A lower bound from overlapping impurity models for an acyclic C₁₁H₁₃ cation in the Hubbard model

The neutral parent is C₁₁H₁₃, with the SMILES [CH2]C=C(C=C)C=C(C=C)C=C. Its 11 carbons, numbered in that order, have one π orbital each, and the 10 bonds are 1–2–3–4–5, 6–7–8–9, 10–11, 3–6 and 7–10. The Hamiltonian is H = −t Σ hᵢⱼ + U Σ nᵢ↑nᵢ↓, where hᵢⱼ = Σσ (c†ᵢσ cⱼσ + h.c.) hops along a bond. Here t = 1 and U = 2, so energies are in units of t.

We bound E₀, the lowest energy of this finite lattice model with 10 π electrons, by writing H as small impurity models plus free electrons.

Bounds are rounded outwards (lower ones down, upper ones up). Gaps and their percentages come from the printed numbers.

The Hückel levels are ±2.136, ±1.732, ±1 (twice), ±0.662 and 0, so 10 free electrons close a shell below a gap of 0.662. The best determinant found, which breaks spin symmetry with |n↑ − n↓| up to 0.23, gives −8.496 and a Lanczos vector of spin 0 over 213,444 determinants gives E₀ ≤ −9.369. The difference, 0.873, serves as the correlation energy.

Let P be the spin-summed density matrix of free electrons at a temperature τ. For τ = 0.5, the best of seven tried for single atoms, the chemical potential is −0.23 and the occupations, each rounded from its full value, are 1.96, 1.91, 1.65 (×2), 1.41, 0.77, 0.29, 0.16 (×2), 0.04 and 0.02. In P, atom i is tied to just one other orbital, its bath fᵢ ∝ Σ Pᵢⱼcⱼ over j ≠ i. Since 2n↑n↓ = (n − 1)² + (n − 1), we take from H, for each atom, the two-orbital piece (nᵢ − 1)² − vΣσ(c†ᵢσfᵢσ + h.c.) + a(nᵢ − 1) + b(Σσ f†ᵢσfᵢσ − 1), with fᵢ normalized. What remains has no interaction, and the lowest energies of all the parts add up to a lower bound, although the fᵢ overlap. A piece's lowest energy is taken over all electron numbers. Below, fᵢ is row i of 100P, rounded and without its smallest entries, for the first of the equivalent atoms; v, a and b are tuned; and the slack is the piece's mean in the symmetry-averaged trial state less its bound.

atoms | fᵢ ∝ | v | a | b | energy ≥ | slack
1, 5, 9, 11 | 66c₂ − 9c₄ − 9c₆ + 5c₃ | 0.4 | 0.58 | 0.27 | −0.4593 | 0.043
2, 4, 8, 10 | 66c₁ + 48c₃ − 9c₅ − 6c₇ + 3c₄ + 3c₆ | 0.6 | 0.41 | 0.25 | −0.8044 | 0.050
3, 7 | 51c₆ + 48c₂ + 48c₄ − 6c₈ − 6c₁₀ + 5c₁ + 5c₅ + 3c₇ | 0.58 | 0.71 | 0.45 | −0.7748 | 0.069
6 | 51c₃ + 51c₇ − 9c₁ − 9c₅ − 9c₉ − 9c₁₁ + 3c₂ + 3c₄ + 3c₈ + 3c₁₀ | 0.36 | 0.67 | 0.23 | −0.4081 | 0.100

The 11 pieces add up to at least −7.0125. H's one-body matrix less theirs has eigenvalues e = −1.947, −1.395, −0.789 (twice), −0.787 (twice), −0.781, −0.773, −0.751, −0.443 and −0.020, and the remainder is Σ e(n − 1) over those orbitals, plus (U/2)(10 − 11) = −1. With 10 electrons Σ e(n − 1) is at least −2.153, so E₀ ≥ −1 − 2.153 − 7.0125 = −10.1655. The 11 pieces' slacks add up to 0.610, which is 77% of the 0.7965 between this and the upper bound. The pieces take so much hopping that the gap at the Fermi level shrinks from 0.662 to almost nothing in the remainder.

With P unrounded, τ sets how far the baths reach. A piece can also be a bond with its baths (orthogonalized to it and each other), any one-body terms and tuned shares of U. Each bound is found and verified in about 0.2 s for atoms and 0.7 s for bonds, and gaps are shares of the correlation energy.

τ | neighbours' share of Σ Pᵢⱼ², i ≠ j | E₀ ≥ from 11 atoms | gap | E₀ ≥ from 10 bonds | gap
0.1 | 86% | −10.312 | 108% | −9.614 | 28%
0.2 | 90% | −10.254 | 101% | −9.645 | 32%
0.3 | 93% | −10.162 | 91% | −9.652 | 32%
0.5 | 97% | −10.106 | 84% | −9.621 | 29%
0.7 | 98% | −10.158 | 90% | −9.610 | 28%
1 | 99% | −10.254 | 101% | −9.642 | 31%
2 | 99.9% | −10.407 | 119% | −9.713 | 39%

At τ = 0.7, the 11 connected triples with their baths (up to six orbitals, 17 s) give E₀ ≥ −9.471, a gap of 12%. Without baths, the bounds and gaps are −13.061 (423%) for atoms, −11.187 (208%) for bonds, −10.091 (83%) for triples and −9.845 (55%) for connected sets of four. At best, −9.471 ≤ E₀ ≤ −9.369. At other U, the best of those temperatures give:

U | best determinant | E₀ ≤ | τ | E₀ ≥ from atoms | gap | τ | E₀ ≥ from bonds | gap
0.5 | −11.9157 | −11.9723 | 0.1 | −12.0464 | 131% | 0.1 | −11.9918 | 34%
1 | −10.773 | −10.998 | 0.1 | −11.273 | 122% | 0.1 | −11.065 | 30%
4 | −5.518 | −7.152 | 1 | −8.624 | 90% | 1 | −7.646 | 30%
8 | −3.494 | −5.049 | 2 | −7.291 | 144% | 1 | −5.878 | 53%